Linear H₄³⁺ along a magnetic field of 2.4e10 T

Nuclei of charges 1, 1, 1 and 1 are fixed on the z axis at −0.06, −0.02, 0.02 and 0.06, at distances r₁, r₂, r₃ and r₄ from the electron. In atomic units the nonrelativistic electron has H = ½(p + A)² − 50000 − 1/r₁ − 1/r₂ − 1/r₃ − 1/r₄, with A = 50000(−y, x, 0), so B = 100000, and the lowest Landau level is at 0. In the 3D continuum, enclose E, the second level with L_z = −2.

Bounds, including those on constants and percentages, are rounded outwards (lower ones down, upper ones up), as are the least and greatest depths. Gaps and percentages come from the printed numbers.

The Landau level n costs 100000n. Let Vₙ(z) be the attraction's element between levels 0 and n. A unit charge at the origin has V₀ = √50000·[(3 − 4ζ² + 4ζ⁴)g + 6ζ − 4ζ³]/8, with ζ = √50000·|z| and g = √π exp(ζ²) erfc ζ. That peaks at (3/8)√(50000π) ≤ 148.7, where (Vₙ/V₀)² = 1/12, 3/128 and 5/512 for n = 1, 2, 3, and falls as 1/|z| − 0.00003/|z|³. On n ≥ 1, a computed matrix norm gives 1/r ≤ 0.53n√B, so the attraction uses at most 4·0.53/√100000 ≤ 0.0068 of those levels' cost. Completing the square on them puts E between the second levels of the 1D wells V₀ (of all the nuclei) and
  W = V₀ + Y/0.9932,  Y = Σ Vₙχₙ over all n ≥ 1.
Freezing z gives χₙ = Vₙ/(100000n), and Schur's test allows the smoothed χₙ = (100000n + ½p_z²)⁻¹Vₙ. The table's Y is summed from unrounded Vₙ.
z | axial attraction | V₀ | V₁ | V₂ | frozen Y | smoothed Y
0 | 133 | 126 | 3.49 | 0.27 | 1.2e-4 | 1.4e-4
0.02 | ∞ | 210 | 43.4 | 23 | 0.023 | 0.019
0.04 | 127 | 120 | 3.43 | 0.27 | 1.2e-4 | 1.3e-4
0.06 | ∞ | 194 | 43.2 | 23 | 0.023 | 0.018
0.062 | 544 | 184 | 36.6 | 17 | 0.015 | 0.014
0.064 | 293 | 166 | 25.8 | 10 | 0.0073 | 0.0073
0.068 | 165 | 132 | 11.6 | 2.9 | 0.0014 | 0.0016
0.076 | 98.1 | 91.9 | 3.00 | 0.33 | 9.1e-5 | 1.1e-4
0.1 | 52.1 | 51.5 | 0.299 | 0.0064 | 9.0e-7 | 9.2e-7
0.22 | 19.0 | 19.0 | 0.00841 | 1.1e-5 | 7.1e-10 | 7.1e-10

The nodes of u″ = −q²u, q² = 2(depth + ε), count the levels below ε. Take ε = −21.3 with the frozen W's greatest depth in each step, and ε = −6.1 with V₀'s least. Start from u(0) = 0, by symmetry, and carry q and u′/u unrounded.
z | greatest | q | final u′/u | least | q | final u′/u
0 to 0.03 | 211 | 19.5 | 29.5 | 126 | 15.5 | 30.9
0.03 to 0.06 | 195 | 18.6 | 8.94 | 119 | 15.0 | 11.8
0.06 to 0.066 | 194 | 18.6 | 6.51 | 147 | 16.8 | 9.47
0.066 to 0.075 | 148 | 15.9 | 3.98 | 95.3 | 13.4 | 7.24
0.075 to 0.09 | 95.6 | 12.2 | 1.63 | 62.2 | 10.6 | 4.99
0.09 to 0.11 | 62.4 | 9.07 | −0.0333 | 44.3 | 8.74 | 3.13
0.11 to 0.15 | 44.5 | 6.81 | −1.94 | 29.3 | 6.81 | 1.09
0.15 to 0.19 | 29.4 | 4.02 | −2.81 | 22.2 | 5.67 | −0.212
0.19 to 0.26 | 22.4 | 1.48 | −3.70 | 15.8 | 4.40 | −1.64
0.26 to 0.39 | 15.9 | 3.29i | −4.34 | 10.3 | 2.90 | −3.59
Beyond 0.39 the depths 10.4 and 0 add a node if u′/u < −4.67 and −3.49. With 0 and 1 nodes in z > 0, −21.3 ≤ E ≤ −6.1.

With fine steps, and χ₁ to χ_N smoothed and used in the trial f(z)(|0⟩ + Σχₙ|n⟩):
N | lower | upper | gap/binding | seconds
0 | −12.4306 | −12.4283 | 0.019% | 0.9
1 | −12.4305 | −12.4286 | 0.015% | 1
3 | −12.4305 | −12.4286 | 0.015% | 0.9
Relative gaps use the electron's binding energy at the best upper bound, 12.4286, or about 338 eV. The adiabatic approximation, which keeps V₀ alone, has its level between −12.4302 and −12.4283. So the fine steps account for a gap of at most 0.016%, and that approximation misses at most 0.018% of the binding.

The adiabatic state has ⟨V₀⟩ ≈ 31.1 and √⟨z²⟩ ≈ 0.302 (uncertified), and rms distance from the axis √(6/100000) ≈ 0.00775.

At spacing R the nuclei repel with (13/3)/R:
R | E from | to | total from | to
0.01 | −8.137 | −8.135 | 425.196 | 425.199
0.02 | −8.839 | −8.837 | 207.827 | 207.830
0.03 | −10.225 | −10.223 | 134.219 | 134.222
0.04 | −12.431 | −12.428 | 95.902 | 95.906
0.06 | −18.344 | −18.341 | 53.878 | 53.882
0.08 | −23.581 | −23.577 | 30.585 | 30.590
0.16 | −29.839 | −29.835 | −2.756 | −2.751
These points don't bracket a minimum. A lone H with L_z = −2 has its lowest level between −17.103 and −17.101, below every total here.